Replacing the long-range repulsion in a C₁₂H₁₂ non-Kekulé diradical with one hexagon by a short-range lower bound

The molecule is C₁₂H₁₂, with the SMILES [CH2]C([CH2])=CC=Cc1ccccc1. Its 12 carbons, numbered in that order, have one π orbital each, and the 12 bonds are 1–2–3, 4–5–…–12, 2–4 and 7–12. The Hamiltonian is H = −t Σ hᵢⱼ + U Σ nᵢ↑nᵢ↓ + Σ Vᵢⱼ(nᵢ − 1)(nⱼ − 1), where hᵢⱼ = Σσ (c†ᵢσ cⱼσ + h.c.) hops along a bond. Here t = 2.4 eV and U = 11.26 eV. The geometry is idealized as flat, with bonds of 1.4 Å, regular rings, radial bonds from the rings and 120° angles in the chains; 3–2–4–5, 2–4–5–6, 4–5–6–7 and 5–6–7–12 are trans. The last sum has each pair of atoms once. At r Å apart, Vᵢⱼ is Ohno's form U/√(1 + (Ur/14.4)²) rounded to 0.01 eV, which at the shortest distances gives 7.59 eV at 1.40 Å, 5.25 eV at 2.425 Å and 4.68 eV at 2.80 Å.

E₀ is the lowest energy of this finite Pariser–Parr–Pople model with 12 π electrons. How much of the repulsion can a short-range model keep, while staying below it as an operator?

Bounds are rounded outwards (lower ones down, upper ones up), and the uniform repulsion W is rounded down. Errors come from the printed numbers.

Up to one-body terms the repulsion is ½Σᵢⱼ Vᵢⱼnᵢnⱼ, with Vᵢᵢ = U. Some of its rows are:
atom 1: 11.26, 7.59, 5.25, 5.25, 4.68, 3.28, 2.77, 2.87, 2.31, 1.95, 1.92, 2.20
atom 2: 7.59, 11.26, 7.59, 7.59, 5.25, 3.67, 2.87, 2.77, 2.20, 1.92, 1.95, 2.31
atom 3: 5.25, 7.59, 11.26, 5.25, 3.67, 2.87, 2.31, 2.20, 1.82, 1.63, 1.67, 1.95
atom 4: 5.25, 7.59, 5.25, 11.26, 7.59, 5.25, 3.67, 3.28, 2.51, 2.20, 2.31, 2.87
atom 5: 4.68, 5.25, 3.67, 7.59, 11.26, 7.59, 5.25, 4.68, 3.28, 2.77, 2.87, 3.67
atom 6: 3.28, 3.67, 2.87, 5.25, 7.59, 11.26, 7.59, 5.25, 3.67, 3.28, 3.67, 5.25

Put xᵢ = nᵢ − 1, so that Σxᵢ = 0; all eigenvalues below are on such neutral vectors. If V − W is positive semidefinite on them, dropping ½x·(V − W)x can only lower the energy. This is Onsager's argument, and it leaves the repulsion W and a one-body potential. The simpler model's ground state, tried in the full H, also gives an upper bound. A uniform on-site W can be as large as V's least eigenvalue, 1.786 eV, whose charge pattern is (0.01, −0.02, −0.01, 0.05, −0.16, 0.26, −0.55, 0.41, −0.34, 0.31, −0.32, 0.36). With W = 1.78 eV, the dropped term's mean in H's numerical ground state is spread over V's eigenvectors as follows.

eigenvalue v | ⟨x²⟩ along it | ½(v − 1.78)⟨x²⟩
1.786 | 0.8406 | 0.003
2.129 | 0.6079 | 0.106
2.478 | 0.5916 | 0.206
3.033 | 0.5362 | 0.336
3.303 | 0.5139 | 0.391
4.620 | 0.3308 | 0.470
6.000 | 0.2319 | 0.489
7.345 | 0.2088 | 0.581
8.979 | 0.2088 | 0.752
12.767 | 0.1247 | 0.685
24.563 | 0.0316 | 0.360

A small semidefinite program then chooses, for each of three ranges, a W that is positive semidefinite on neutral vectors and makes that mean nearly least, and V − W ⪰ 0 is checked exactly after rounding. The longest-ranged W is not shown. The table has each entry where some W isn't 0.

atom or pair | V | W on-site | W up to one bond
1 | 11.26 | 5.01 | 5.84
2 | 11.26 | 0.71 | 4.51
3 | 11.26 | 5.63 | 4.98
4 | 11.26 | 3.27 | 4.52
5 | 11.26 | 1.04 | 3.38
6 | 11.26 | 3.57 | 4.24
7 | 11.26 | −0.01 | 3.37
8 | 11.26 | 2.54 | 4.67
9 | 11.26 | 1.68 | 5.03
10 | 11.26 | 2.07 | 4.49
11 | 11.26 | 1.54 | 5.09
12 | 11.26 | 2.91 | 4.31
1–2 | 7.59 | 0 | 1.66
2–3 | 7.59 | 0 | 1.56
2–4 | 7.59 | 0 | 1.54
4–5 | 7.59 | 0 | 1.17
5–6 | 7.59 | 0 | 1.10
6–7 | 7.59 | 0 | 1.13
7–8 | 7.59 | 0 | 1.14
7–12 | 7.59 | 0 | 1.03
8–9 | 7.59 | 0 | 1.80
9–10 | 7.59 | 0 | 1.62
10–11 | 7.59 | 0 | 1.62
11–12 | 7.59 | 0 | 1.80

Each interacting model's energy is certified by Barta's inequality in Lieb's cone of spin-reflection-positive states, in about 8.9 s. The best determinant found, with Sᶻ = 1, gives −24.113 eV, which is 1.300 eV above the last row's upper bound. Errors are measured from that bound, as shares of this correlation energy.

W | largest eigenvalue of V − W | dropped term's mean in H's state | Σ⟨nᵢ↑nᵢ↓⟩ in the simpler model | E₀ ≥ | E₀ ≤ | lower bound's error
none (Hartree) | 24.56 | 8.141 | degenerate | −35.252 | – | 757%
uniform on-site | 22.78 | 4.379 | 2.48 | −30.565 | −24.415 | 396%
on-site | 22.05 | 3.525 | 2.37 | −29.512 | −24.660 | 315%
up to one bond | 17.01 | 1.643 | 2.26 | −27.210 | −25.226 | 138%
up to two bonds | 10.47 | 0.573 | 2.17 | −26.022 | −25.373 | 47%
all of V | 0.00 | 0.000 | 2.11 | −25.414 | −25.413 | –

Cutting V off in the fluctuations x, while keeping the one-body potential, isn't safe. Taking U alone or U and the bonds' Vᵢⱼ as W leaves least eigenvalues of −9.47 and −11.20 eV in V − W, and gives energies of about −14.526 and −31.302 eV, the first of which is above E₀.